The magnetization curve of the spin-(½, ½, 1, ½) Heisenberg dimer–plaquette chain

Each cell n ∈ ℤ has spins aₙ, bₙ, cₙ and dₙ of lengths ½, ½, 1 and ½ (ħ = 1), and

H = H₀ − h Sᶻ_total, with H₀ = Σₙ [aₙ·bₙ + aₙ·cₙ + bₙ·dₙ + cₙ·dₙ + 1.5 bₙ·cₙ + 0.5 dₙ·aₙ₊₁].

Bound M, the ground state's Sᶻ per cell, for h ≥ 0.

Bounds on energies, M and h are rounded outwards (lower ones down, upper ones up).

Let e(h) be the ground-state energy per cell. At h = 3, the translates of

K = a₁·b₁ + a₁·c₁ + b₁·d₁ + c₁·d₁ + 1.5 b₁·c₁ + 0.5 d₁·a₂ − 2 aᶻ₁ − aᶻ₂ − 3 bᶻ₁ − 3 cᶻ₁ − 3 dᶻ₁

add up to H. The lowest sectors of K begin at −3.516 for total Sᶻ = 0 (14 states), −4.673 for 1 (11), −5.375 for 2 (5) and −5.125 for 3 (1). So e(3) ≥ −5.375.

Below, L ≤ e comes in the same way from clusters of up to nine spins, with the best added operator that cancels between translates. A matrix-product state with ⟨H₀⟩ ≤ ε and magnetization m (both rounded safely) gives e ≤ U = ε − hm, rounded up. Reversing all spins shows that M ≥ 0 for h > 0. A ground state at h is a trial state at h′, so (h′ − h)M ≤ U(h) − L(h′), and the best h′ on each side gives the last column. A cluster certificate proves M = 2.5 for h > 3.251.

h | ε | m | U | L | proved M
0 | −2.634 | 0 | −2.634 | −2.661 | within ±0.17
0.3 | −2.6056 | 0.179 | −2.6593 | −2.684 | 0 to 0.36
0.6 | −2.464 | 0.5 | −2.764 | −2.7664 | 0.26 to 0.51
0.9 | −2.464 | 0.5 | −2.914 | −2.916 | 0.492 to 0.507
1.2 | −2.464 | 0.5 | −3.064 | −3.0659 | 0.496 to 0.560
1.5 | −2.0801 | 0.7626 | −3.224 | −3.232 | 0.52 to 1.18
1.8 | −0.87499 | 1.5 | −3.57499 | −3.57501 | 1.14 to 1.51
2.1 | −0.87499 | 1.5 | −4.02499 | −4.02501 | 1.49993 to 1.50002
2.4 | −0.87499 | 1.5 | −4.47499 | −4.47501 | 1.49996 to 1.50002
2.7 | −0.87499 | 1.5 | −4.92499 | −4.92501 | 1.49997 to 1.50004
3 | −0.87499 | 1.5 | −5.37499 | −5.375 | 1.49 to 1.67
3.3 | 2.375 | 2.5 | −5.875 | −5.875 | 2.5

The trial energy −2.464 − 0.5h exceeds L(0.6) by at most 0.0024 and L(1.2) by at most 0.0019, so 0.5 − 0.0024/(h − 0.6) ≤ M ≤ 0.5 + 0.0019/(1.2 − h) in between. For 0.75 ≤ h ≤ 1.05, this keeps M within 0.484 to 0.513, where 1/2 is 1/5 of saturation. The trial state at h = 0.6 has, averaged over n, ⟨aᶻₙ⟩ = 0.298, ⟨bᶻₙ⟩ = 0.032, ⟨cᶻₙ⟩ = −0.129, ⟨dᶻₙ⟩ = 0.298, ⟨aₙ·bₙ⟩ = 0.163, ⟨aₙ·cₙ⟩ = −0.650, ⟨bₙ·dₙ⟩ = 0.163, ⟨cₙ·dₙ⟩ = −0.650, ⟨bₙ·cₙ⟩ = −1.000 and ⟨dₙ·aₙ₊₁⟩ = 0.022.

The trial energy −0.87499 − 1.5h exceeds L(1.8) by at most 0.00002 and L(3) by at most 0.00001, so 1.5 − 0.00002/(h − 1.8) ≤ M ≤ 1.5 + 0.00001/(3 − h) in between. For 2.1 ≤ h ≤ 2.7, this keeps M within 1.49993 to 1.50004, where 3/2 is 3/5 of saturation. The trial state at h = 1.8 has, averaged over n, ⟨aᶻₙ⟩ = 0.500, ⟨bᶻₙ⟩ = −0.167, ⟨cᶻₙ⟩ = 0.667, ⟨dᶻₙ⟩ = 0.500, ⟨aₙ·bₙ⟩ = −0.083, ⟨aₙ·cₙ⟩ = 0.333, ⟨bₙ·dₙ⟩ = −0.083, ⟨cₙ·dₙ⟩ = 0.333, ⟨bₙ·cₙ⟩ = −1.000 and ⟨dₙ·aₙ₊₁⟩ = 0.250.

At h = 2.4, the rows 1.8 and 3 give (−3.57501 + 4.47499)/0.6 ≤ M ≤ (−4.47499 + 5.375)/0.6.

The rounded table can't prove an exactly flat plateau, but it limits how wide one can be. A state of magnetization M has ⟨H₀⟩ ≥ L + hM for every row of the first table. To be a ground state it must lie at or below every trial energy, which is possible only between the fields listed here for chosen values of M.

M | ⟨H₀⟩ ≥ | lowest h | highest h
1/2 | −2.4659 | (−2.4659 + 2.6056)/(0.5 − 0.179) ≥ 0.43 | (−2.0801 + 2.4659)/(0.7626 − 0.5) ≤ 1.47
3/2 | −0.875 | (−0.875 + 2.0801)/(1.5 − 0.7626) ≥ 1.63 | (2.375 + 0.875)/(2.5 − 1.5) ≤ 3.25